Free energy of the Ising ferromagnet on the stacked square–octagon lattice

The infinite stacked square–octagon lattice has sites A, B, C and D in each cell (x,y,z). The bonds are A–A(0,0,1), A–B, A–C, A–D(0,−1,0), B–B(0,0,1), B–C(−1,0,0), B–D, C–C(0,0,1), C–D, D–D(0,0,1) and their translates, where a bare letter means cell 0. Each site has a spin + or −, and δᵢⱼ is 1 for equal spins and 0 otherwise. The Boltzmann weight has a factor (4/3)^δᵢⱼ for each bond. Up to a shift of the energy's zero, that is H = −ΣJσᵢσⱼ with βJ = 0.144. Z sums these weights on a box of N sites with free boundaries. Bound p = lim (ln Z)/N, which is −βf per site.

Bounds are rounded outwards (lower ones down, upper ones up), and the gaps between them come from the printed numbers.

The best product state found is uniform. By Gibbs–Bogoliubov, p is at least any state's entropy plus its mean log weight, here ln 2 + (5/4) ln(4/3), so p ≥ 1.0527.

Order the sites by z, then y, then x, then letter, and write the weight as a product of one factor W per site, which depends on that site and on a few earlier ones, its shield. Summing over the last site turns its W into a number R(shield), and so on backwards, so each site multiplies Z by between min R and max R. Moving a positive factor from some sites in one W to their translates in another leaves p unchanged, and can make R more even. Each site is numbered 0, and its shield 1, 2, … is the first k of its list, but always includes those before the semicolon, with which it interacts.
A: D(0,−1,0), A(0,0,−1); C(−1,0,0), C(0,0,−1), B(0,0,−1), D(0,0,−1), B(1,0,−1), A(0,1,−1), D(1,−1,0), D(1,0,−1)
B: A, C(−1,0,0), B(0,0,−1); D(0,0,−1), A(0,1,−1), C(0,0,−1), D(−1,0,0), D(0,−1,0), B(0,1,−1), C(0,1,−1)
C: A, C(0,0,−1); B, B(1,0,−1), D(0,0,−1), D(1,−1,0), D(1,0,−1), A(1,0,−1), A(0,1,−1), C(1,0,−1)
D: C, B, D(0,0,−1); A(0,1,−1), C(0,1,−1), B(0,1,−1), D(0,1,−1), A, B(1,1,−1), C(−1,1,−1)
Shield states are listed up to reversing all spins.

With nothing moved, only the sites that interact with site 0 matter.
A: W = (4/3)^(δ₀₁ + δ₀₂), so R(++) = 16/9 + 1 = 25/9, R(+−) = 2×4/3 = 8/3.
B: W = (4/3)^(δ₀₁ + δ₀₂ + δ₀₃), so R(+++) = 64/27 + 1 = 91/27, R(++−) = R(+−+) = R(+−−) = 16/9 + 4/3 = 28/9.
C: W = (4/3)^(δ₀₁ + δ₀₂), so R(++) = 16/9 + 1 = 25/9, R(+−) = 2×4/3 = 8/3.
D: W = (4/3)^(δ₀₁ + δ₀₂ + δ₀₃), so R(+++) = 64/27 + 1 = 91/27, R(++−) = R(+−+) = R(+−−) = 16/9 + 4/3 = 28/9.
Hence 8/3 × 28/9 × 8/3 × 28/9 ≤ e^(4p) ≤ 25/9 × 91/27 × 25/9 × 91/27, and 1.057 ≤ p ≤ 1.119.

At k = 4, move factors from 1,2 of A to 0,4 of D; 1,2 of B to 0,3 of A; 2,3 of B to 0,4 of C; 1,2 of C to 0,4 of A; 2,4 of C to 2,0 of B; 2,3 of D to 0,4 of B and 1,2 of D to 0,3 of C.
A: W = (4/3)^(δ₀₁ + δ₀₂) · (31/32)^δ₁₂ · (22/21)^δ₀₃ · (24/23)^δ₀₄, so R(++++) = 1.88268 + 0.96875 ≈ 2.851, R(+++−) = 1.804 + 1.011 = 2.815, R(++−+) = 1.797 + 1.015 = 2.812, R(++−−) = 1.722 + 1.059 = 2.781, R(+−++) = R(+−−−) = 1.458 + 1.333 = 2.791, R(+−+−) = R(+−−+) = 1.397 + 1.391 = 2.788.
B: W = (4/3)^(δ₀₁ + δ₀₂ + δ₀₃) · (21/22)^(δ₁₂ + δ₂₃) · (77/76)^δ₀₂ · (23/22)^δ₀₄, so R(++++) = 2.288 + 0.911 = 3.199, R(+++−) = 2.188 + 0.953 = 3.141, R(++−+) = R(+−−−) = 1.797 + 1.273 = 3.070, R(++−−) = R(+−−+) = 1.719 + 1.331 = 3.050, R(+−++) = 1.85859 + 1.35088 ≈ 3.209, R(+−+−) = 1.778 + 1.412 = 3.190.
C: W = (4/3)^(δ₀₁ + δ₀₂) · (22/21)^δ₀₄ · (23/24)^δ₁₂ · (76/77)^δ₂₄ · (23/22)^δ₀₃, so R(++++) = 2.788, R(+++−) = 2.785, R(++−+) = 1.762 + 0.989 = 2.751, R(++−−) = 2.753, R(+−++) = 1.4603 + 1.3333 ≈ 2.794, R(+−+−) = 2.755, R(+−−+) = 2.791, R(+−−−) = 2.757.
D: W = (4/3)^(δ₀₁ + δ₀₂ + δ₀₃) · (32/31)^δ₀₄ · (22/23)^(δ₁₂ + δ₂₃), so R(++++) = 2.239 + 0.915 = 3.154, R(+++−) = 2.169 + 0.944 = 3.113, R(++−+) = R(+−−−) = 1.7553 + 1.2754 ≈ 3.031, R(++−−) = R(+−−+) = 1.700 + 1.317 = 3.017, R(+−++) = 1.835 + 1.333 = 3.168, R(+−+−) = 1.778 + 1.376 = 3.154.
Hence, rounding outwards, 2.781 × 3.049 × 2.750 × 3.016 ≤ e^(4p) ≤ 2.852 × 3.210 × 2.794 × 3.169, and 1.063 ≤ p ≤ 1.099.

At k = 5, move factors from 1,2 of A to 0,4 of D; 1,2 of B to 0,3 of A; 1,3 of B to 0,5 of A; 2,3 of B to 0,4 of C; 1,2 of C to 0,4 of A; 2,3 of D to 0,4 of B; 1,2 of D to 0,3 of C and 1,3 of D to 0,5 of C.
A: W = (4/3)^(δ₀₁ + δ₀₂) · (33/34)^δ₁₂ · (26/25)^(δ₀₃ + δ₀₅) · (36/35)^δ₀₄, so R(+++++) = 1.9196 + 0.9706 ≈ 2.890, R(++++−) = R(++−++) = 2.855, R(+++−+) = 2.865, R(+++−−) = R(++−−+) = 2.833, R(++−+−) = 2.825, R(++−−−) = 1.725 + 1.080 = 2.805, R(+−+++) = R(+−−−−) = 2.817, R(+−+−+) = R(+−−+−) = 2.814, and otherwise R = 2.813.
B: W = (4/3)^(δ₀₁ + δ₀₂ + δ₀₃) · (25/26)^(−δ₀₄ + δ₁₂ + δ₁₃ + δ₂₃), so R(+++++) = R(++++−) = 2.192 + 0.889 = 3.081, R(+++−+) = R(+++−−) = 2.107 + 0.925 = 3.032, R(++−−+) = R(++−−−) = R(+−+−+) = R(+−+−−) = R(+−−++) = R(+−−+−) = 1.7094 + 1.3333 ≈ 3.043, and otherwise R = 3.060.
C: W = (4/3)^(δ₀₁ + δ₀₂) · (26/25)^(δ₀₃ + δ₀₄ + δ₀₅) · (35/36)^δ₁₂, so R(+++++) = 1.944 + 0.972 = 2.916, R(++++−) = R(+++−+) = R(++−++) = 1.8694 + 1.0111 ≈ 2.881, R(+++−−) = R(++−+−) = R(++−−+) = 1.7975 + 1.0516 ≈ 2.849, R(++−−−) = 1.728 + 1.094 = 2.822, R(+−+++) = R(+−−−−) = 1.500 + 1.333 = 2.833, and otherwise R = 2.829.
D: W = (4/3)^(δ₀₁ + δ₀₂ + δ₀₃) · (34/33)^δ₀₄ · (25/26)^(δ₁₂ + δ₁₃ + δ₂₃), so R(+++++) = R(++++−) = 2.171 + 0.889 = 3.060, R(+++−+) = R(+++−−) = 2.107 + 0.916 = 3.023, R(++−−+) = R(++−−−) = R(+−+−+) = R(+−+−−) = R(+−−++) = R(+−−+−) = 1.709 + 1.321 = 3.030, and otherwise R = 3.043.
Hence, rounding outwards, 2.805 × 3.031 × 2.822 × 3.023 ≤ e^(4p) ≤ 2.891 × 3.081 × 2.917 × 3.061, and 1.070 ≤ p ≤ 1.095.

Next, arbitrary moved factors are optimized for each side separately, the lower one by a local search. The upper bound is then the Markov entropy decomposition, which replaces the entropy per site by that of a site given its shield. Gaps are relative to Δ = p − 1.0527, the gain over uniformly random states, which is 0.0267 at the midpoint of the best bounds.
k | shield states | p ≥ | p ≤ | gap/Δ | time
2 | 12 | 1.057 | 1.119 | 232% | 0.09 s
3 | 16 | 1.057 | 1.103 | 172% | 0.09 s
4 | 32 | 1.066 | 1.094 | 105% | 0.1 s
5 | 64 | 1.074 | 1.085 | 41% | 0.1 s
6 | 128 | 1.0763 | 1.0829 | 25% | 0.2 s
7 | 256 | 1.0772 | 1.0816 | 16% | 0.2 s
8 | 512 | 1.0777 | 1.0811 | 13% | 0.3 s
9 | 1,024 | 1.0783 | 1.0806 | 8.6% | 0.6 s
10 | 2,048 | 1.0785 | 1.0803 | 6.7% | 1 s

The Bethe approximation, 1.0785, is not excluded by the bounds. At k = 8, the upper bound is 1.119 with nothing moved, no better with one-site factors and 1.0811 with pairs, as with all factors.

The local distribution that attains the k = 10 upper bound has, uncertified, ⟨δᵢⱼ⟩ = 0.581, against 0.500 in the product state. With the weight (4/3)^(δᵢⱼ) changed to w^(δᵢⱼ), the bounds on p are these.
w | product state ≥ | k = 8 ≥ | k = 8 ≤
11/10 | 0.812 | 0.815094 | 0.815170
6/5 | 0.921 | 0.93122 | 0.93189
5/4 | 0.972 | 0.9872 | 0.9886
4/3 | 1.052 | 1.0777 | 1.0811
3/2 | 1.200 | 1.248 | 1.261
5/3 | 1.374 | 1.410 | 1.438
5/2 | 2.301 | 2.3025 | 2.3061